Bounds on the spin states of a ligand-bridged chain of four spin-1/2 ions, with a hole

The cluster has seven orbitals and nine electrons, with model parameters in eV:
- ions A, B, C and D: orbital d₁ at ε = 0; U = 4
- ligands L, M and P: orbital p at ε = −4; U = 4
Each atom has Σ εᵢnᵢ + U Σ nᵢ↑nᵢ↓. The hopping −t Σσ (c†ᵢσ cⱼσ + h.c.) has t = 0.8 for A(d₁)–L(p), B(d₁)–L(p), B(d₁)–M(p), C(d₁)–M(p), C(d₁)–P(p) and D(d₁)–P(p).

E(S) is this finite model's lowest energy with total spin S, measured from −12 eV, the rounded minimum without hopping. Which spin is lowest, and how much of the Hilbert space does a proof need?

Bounds are rounded outwards (lower ones down, upper ones up, after a tiny safety margin that can shift even round values). Differences and percentages come from the printed numbers.

Write n(s) for an atom with n electrons and spin s. The atomic multiplets used below are
- A, B, C and D: 0(0) at 0; 1(1/2) at 0; 2(0) at 4
- L, M and P: 1(1/2) at −4; 2(0) at −4

Sort the states of spin S into classes by the multiplet on each atom, merging classes that differ by a symmetry of the bond pattern. If a state's parts have lengths xₖ, then ⟨H⟩ ≥ Σ fₖxₖ² − 2Σ τₖₗxₖxₗ, where fₖ is class k's atomic energy and τₖₗ, for l < k, is the norm of the hopping between two classes. So this comparison matrix's lowest eigenvalue bounds E(S) from below. The matrix has 136 classes for S = 1/2, 82 classes for S = 3/2 and 12 classes for S = 5/2, of which the table lists the main ones.

class | A L B M C P D | f | τ to earlier rows, S = 1/2 | τ to earlier rows, S = 3/2 | τ to earlier rows, S = 5/2 | x² at the bound, S = 1/2 | true weight
1 | 1(1/2) 2(0) 1(1/2) 1(1/2) 1(1/2) 2(0) 1(1/2) | 0 | – | – | – | 0.173 | 0.224
2 | 1(1/2) 2(0) 1(1/2) 2(0) 0(0) 2(0) 1(1/2) | 0 | 1.39 to 1 | 1.39 to 1 | no such state | 0.285 | 0.332
3 | 1(1/2) 2(0) 1(1/2) 2(0) 1(1/2) 1(1/2) 1(1/2) | 0 | 1.13 to 2 | 1.13 to 2 | – | 0.275 | 0.233
4 | 1(1/2) 2(0) 1(1/2) 2(0) 1(1/2) 2(0) 0(0) | 0 | 1.13 to 3 | 1.13 to 3 | no such state | 0.087 | 0.051
5 | 1(1/2) 1(1/2) 2(0) 2(0) 1(1/2) 1(1/2) 1(1/2) | 4 | 0.800 to 3 | 0.800 to 3 | 0.800 to 3 | 0.012 | 0.010
6 | 1(1/2) 2(0) 0(0) 2(0) 2(0) 1(1/2) 1(1/2) | 4 | 0.800 to 2, 1.13 to 5 | 0.800 to 2, 1.13 to 5 | no such state | 0.016 | 0.015
7 | 1(1/2) 2(0) 1(1/2) 1(1/2) 2(0) 1(1/2) 1(1/2) | 4 | 1.13 to 1, 0.800 to 3, 1.13 to 6 | 1.13 to 1, 0.800 to 3, 1.13 to 6 | 1.13 to 1, 0.800 to 3 | 0.034 | 0.032
8 | 1(1/2) 2(0) 1(1/2) 1(1/2) 2(0) 2(0) 0(0) | 4 | 0.800 to 4, 1.13 to 7 | 0.800 to 4, 1.13 to 7 | no such state | 0.006 | 0.004
9 | 1(1/2) 2(0) 2(0) 1(1/2) 0(0) 2(0) 1(1/2) | 4 | 0.800 to 2 | 0.800 to 2 | no such state | 0.008 | 0.009
10 | 1(1/2) 2(0) 2(0) 1(1/2) 1(1/2) 1(1/2) 1(1/2) | 4 | 0.800 to 3, 1.13 to 9 | 0.800 to 3, 1.13 to 9 | 0.800 to 3 | 0.010 | 0.008
11 | 2(0) 1(1/2) 0(0) 2(0) 1(1/2) 2(0) 1(1/2) | 4 | 0.800 to 2 | 0.800 to 2 | no such state | 0.010 | 0.010
12 | 2(0) 1(1/2) 1(1/2) 1(1/2) 1(1/2) 2(0) 1(1/2) | 4 | 1.13 to 1, 1.13 to 11 | 1.13 to 1, 1.13 to 11 | 1.13 to 1 | 0.016 | 0.017
13 | 2(0) 1(1/2) 1(1/2) 2(0) 0(0) 2(0) 1(1/2) | 4 | 0.800 to 2, 1.13 to 12 | 0.800 to 2, 1.13 to 12 | no such state | 0.013 | 0.014
14 | 2(0) 1(1/2) 1(1/2) 2(0) 1(1/2) 1(1/2) 1(1/2) | 4 | 0.800 to 3, 1.13 to 13 | 0.800 to 3, 1.13 to 13 | 0.800 to 3 | 0.012 | 0.010
the rest | … | … | … | … | … | 0.043 | 0.031

With their entries unrounded, the whole matrices' lowest eigenvalues are at least −2.834, −2.802 and −0.785. Next, keep all states below a cut in f. Alone they give an upper bound. Keeping their coupling to the rest, whose own block is replaced by floors from its comparison matrix, gives a lower bound. For S = 1/2 the cuts keep 23, 167, 311 and 427 of 490 states. The last row is a verified diagonalization, and the others took 2.5 s in all.

method | E(1/2) | E(3/2) | E(5/2)
classes by charge alone | ≥ −2.834 | ≥ −2.802 | ≥ −0.785
classes by multiplet | ≥ −2.834 | ≥ −2.802 | ≥ −0.785
cut at 1 eV | [−2.834, −1.842] | [−2.802, −1.842] | [−0.785, 0.001]
cut at 6 eV | [−2.711, −2.461] | [−2.616, −2.431] | [−0.785, −0.732]
cut at 10 eV | [−2.644, −2.601] | [−2.584, −2.564] | [−0.785, −0.784]
cut at 16 eV | [−2.641, −2.637] | [−2.584, −2.583] | [−0.785, −0.784]
all states | [−2.6401, −2.6400] | [−2.5840, −2.5839] | [−0.7849, −0.7848]

For S = 1/2 the multiplet bound misses the last row's upper end by 0.194 eV, or 7.3% of |E(1/2)|, which measures the gain from hopping. Making the true state's couplings between classes all negative changes nothing, so the slack comes from its parts not attaining the norms and floors. The ground state is a doublet, and the quartet is 56.0 to 56.2 meV higher. Given its upper bound, the rows down to the cut at 6 eV already exclude the other spins shown.

With every hopping scaled, the bound by multiplet and a numerical eigenvector give these brackets.

factor | E(1/2) | E(3/2) | E(5/2) | width/|E(1/2)|
0.25 | [−0.547, −0.513] | [−0.547, −0.512] | [−0.05376, −0.05375] | 6.6%
0.5 | [−1.203, −1.129] | [−1.201, −1.122] | [−0.21067, −0.21066] | 6.6%
1.5 | [−4.847, −4.479] | [−4.713, −4.285] | [−1.60903, −1.60902] | 8.2%
2 | [−7.163, −6.587] | [−6.845, −6.150] | [−2.58931, −2.58930] | 8.7%